Frustrating spins 1/2 and 1 on a 7-site fragment of the body-centred cubic lattice

Sites 1, 4, 5, 6, 7 have spin s = 1; sites 2, 3 have spin s = 1/2. H = Σ J Sᵢ·Sⱼ over 10 bonds:
J = 4 on 1–2, 1–3, 2–5, 2–6, 3–5, 3–6
J = −1 on 1–4, 5–7
J = x on 4–6, 6–7
As x rises from 0, bound the first point x* at which the ground state's total spin changes.

Bounds are rounded outwards (lower ones down, upper ones up), and the intercepts and slopes of the states' lines are rounded up. Percentages come from the printed bounds.

Write H = A + xB. For x ≤ 0, Lieb–Mattis applies to the sublattices {1,4,5,6,7} and {2,3}, of spins 5×1 = 5 and 2×1/2 = 1, so S = 4. Let E be the lowest energy with S = 4, and F that of the other 6 sectors. Certified diagonalization (<0.1 s) gives, at x = 0:
S | multiplets | energy ≥ | slope ⟨B⟩ ≤
0 | 21 | −13.972 | −2.390
1 | 51 | −15.293 | −1.158
2 | 55 | −16.339 | 0.062
3 | 39 | −17.110 | 0.941
4 | 19 | −17.809 | 1.808
5 | 6 | −5.852 | 1.845
6 | 1 | 9.999 | 2.001

Split B into solvable pieces, with S(…) summing spins:
  S₆·S(4,7) ≥ −1×(2 + 1) = −3
So B ≥ −3. By Weyl, F ≥ −17.11 − 3x while E's state at x = 0 gives E ≤ −17.808 + 1.808x, so x* ≥ 0.698/4.808 ≥ 0.145.

E and F are concave, so they lie above their chords and below their states' lines ⟨A⟩ + x⟨B⟩. The spin holds while one of E's lines is under F's chords, and has changed once one of F's lines is under E's chords. A coarse scan first finds the spin changed at x = 1, so start there.
x = 1: E ≥ −16.059 with line −17.734 + 1.676x, and F ≥ −17.185 (S = 3) with line −16.02 − 1.163x.
  −17.808 + 1.808x minus F's chord is −0.698 at 0 and 1.185 at 1, so x* ≥ 1×0.698/1.883 ≥ 0.37.
  −16.02 − 1.163x minus E's chord is 1.789 at 0 and −1.124 at 1, so x* ≤ 1×1.789/2.913 ≤ 0.62.
x = 0.5: E ≥ −16.918 with line −17.794 + 1.754x, and F ≥ −16.645 (S = 3) with line −17.102 + 0.917x.
  [0, 0.5] is safe: at worst, at 0.5, −16.917 < −16.645.
  −17.794 + 1.754x minus F's chord is −0.272 at 0.5 and 1.145 at 1, so x* ≥ 0.5 + 0.5×0.272/1.417 ≥ 0.595.
  −16.02 − 1.163x minus E's chord is 0.3165 at 0.5 and −1.124 at 1, so x* ≤ 0.5 + 0.5×0.3165/1.4405 ≤ 0.610.
x = 0.62: E ≥ −16.7078 with line −17.7851 + 1.7378x, and F ≥ −16.7651 (S = 3) with line −16.1233 − 1.035x.
  −17.7851 + 1.7378x minus F's chord is −0.2712 at 0.5 and 0.057436 at 0.62, so x* ≥ 0.5 + 0.12×0.2712/0.328636 ≥ 0.5990.
  −16.1233 − 1.035x minus E's chord is 0.2772 at 0.5 and −0.0572 at 0.62, so x* ≤ 0.5 + 0.12×0.2772/0.3344 ≤ 0.5995.

So 0.5990 ≤ x* ≤ 0.5995. The width is 0.083% of the lower end, and Weyl's bound reached 24% of that end. To first order in x, S = 3 would cross at (−17.11 + 17.809)/(1.808 − 0.941) ≈ 0.806. Classical spins start to cant near 0.571. Further diagonalization finds a ground state with S = 3 at x = 0.601 and 1; S = 2 at x = 1.5, 2, 3, 5 and 10.